How low can the lattice energy of rigid-ion SrFCl be, over all crystal structures?

Ions are modelled as classical hard spheres with central point charges: Sr²⁺ of radius 1.2 Å, F⁻ of radius 1.35 Å and Cl⁻ of radius 1.8 Å. Two ions that don't overlap have the energy Z_i Z_j/r, with r in Å, so the unit is e²/(4πε₀ Å), about 14.4 eV. The radii only define a model, which needn't reproduce a real compound. Bound E₀, the infimum of the Ewald energy per formula unit over all periodic arrangements with the composition SrFCl, at any density and with any cell.

Bounds are rounded outwards (lower ones down, upper ones up), and the separate crystals' energies up. Gaps come from the printed bounds, as does the final percentage saved, which is rounded up.

Onsager spreads each charge over its ion's surface. By Newton's theorem no pair energy changes, and the total with the self-energies Z²/(2R) is a nonnegative field energy. So E₀ ≥ −(4/1.2 + 1/1.35 + 1/1.8)/2 ≈ −(3.3333 + 0.7407 + 0.5556)/2 ≥ −2.315. Shells of like sign may overlap, since that only lowers their repulsion. So the cations' shells can grow by δ if the anions' shrink by δ. The best δ solves 4/(1.2 + δ)² = 1/(1.35 − δ)² + 1/(1.8 − δ)², and δ = 0.39 gives E₀ ≥ −(4/1.59 + 1/0.96 + 1/1.41)/2 ≈ −(2.5157 + 1.0417 + 0.7092)/2 ≥ −2.134.

The contact distances are Sr–Sr 2.4, Sr–F 2.55, Sr–Cl 3, F–F 2.7, F–Cl 3.15, Cl–Cl 3.6, and the radius ratios are 0.89 and 0.67. Each structure type (or its antitype) below has its free parameters tuned within a range and is shrunk until ions touch. Only the nearest shells are listed.
type | F around Sr | Cl around Sr | touching, to 0.5% | volume (Å³) | E, at most
PbFCl (c/a = 1.72) | 4 at 2.55, 8 at 4.80 | 4 at 3.01, 1 at 3.04 | Sr–F, Sr–Cl, F–Cl, Cl–Cl | 57.8 | −1.8355
half-Heusler | 4 at 3.00, 12 at 5.74 | 4 at 3.00, 12 at 5.74 | Sr–Cl | 83.1 | −1.6795
The first is P4/nmm (origin choice 1) with a = 4.067 and c/a = 1.72, Sr at (0, 1/2, 0.22), F at (0, 0, 0), Cl at (0, 1/2, 0.655). Separate crystals, (1/2) SrF₂ (fluorite type, −1.9759 each) + (1/2) SrCl₂ (fluorite type, −1.6161 each), give −1.7960.
The PbFCl type lies 0.2985 above the better smearing bound. No shells overlap in it, so all of that is field energy.

More generally, replace each pair energy by a smooth h_ij(r) that is no larger beyond contact. If the matrix of Fourier transforms ĥ_ij(k) is positive semidefinite, the sum of h over all pairs and self-pairs is a sum of squares over k, so E₀ ≥ −[h_SrSr(0) + h_FF(0) + h_ClCl(0)]/2. A semidefinite program takes h_ij as a Gaussian-smoothed pair energy plus a polynomial in r² times a Gaussian, and interval arithmetic verifies it. Its dual is the relaxed optimum, a set of neighbour shells (uncertified, and counted only above 0.02 neighbours) that no crystal need have. Gaps are relative to the best lattice energy found.
method | F touching Sr | Cl touching Sr | h_SrSr(0), h_FF(0), h_ClCl(0) | lower bound | gap | seconds (per Gaussian width)
ionic radii | – | – | 3.333, 0.741, 0.556 | −2.315 | 26% | –
shifted radii | – | – | 2.516, 1.042, 0.709 | −2.134 | 16% | –
degree 3 | 7.48 | 4.96 | 2.340, 0.970, 0.631 | −1.971 | 7.4% | 0.8
degree 7 | 6.01 | 4.57 | 2.1251, 1.0156, 0.6837 | −1.9122 | 4.2% | 0.9
degree 15 | 5.94 | 4.48 | 2.1043, 1.0245, 0.6873 | −1.9081 | 4.0% | 1.6
degree 23 | 5.94 | 4.48 | 2.1015, 1.0259, 0.6883 | −1.9079 | 3.9% | 4.0
So −1.9079 ≤ E₀ ≤ −1.8355.

nearest shells | relaxed optimum | PbFCl type
Sr around Sr | 12.5 at 4.05, 13.6 at 6.25 | 4 at 4.07, 4 at 4.21
F around Sr | 5.94 at 2.55, 8.14 at 4.57 | 4 at 2.55, 8 at 4.80
Cl around Sr | 4.48 at 3.00, 6.59 at 5.21 | 4 at 3.01, 1 at 3.04
F around F | 5.34 at 2.70, 15.5 at 4.43 | 4 at 2.88, 4 at 4.07
Cl around F | 6.38 at 3.15, 7.64 at 4.89 | 4 at 3.16, 4 at 5.01
Cl around Cl | 12.3 at 5.34, 1.45 at 6.51 | 4 at 3.60, 4 at 4.07
Without the hard cores between like charges, the bound falls to −1.9140, and the optimum has F–F pairs at 2.54.

So forming SrFCl from the separate crystals above can save at most 6.3% of their lattice energy.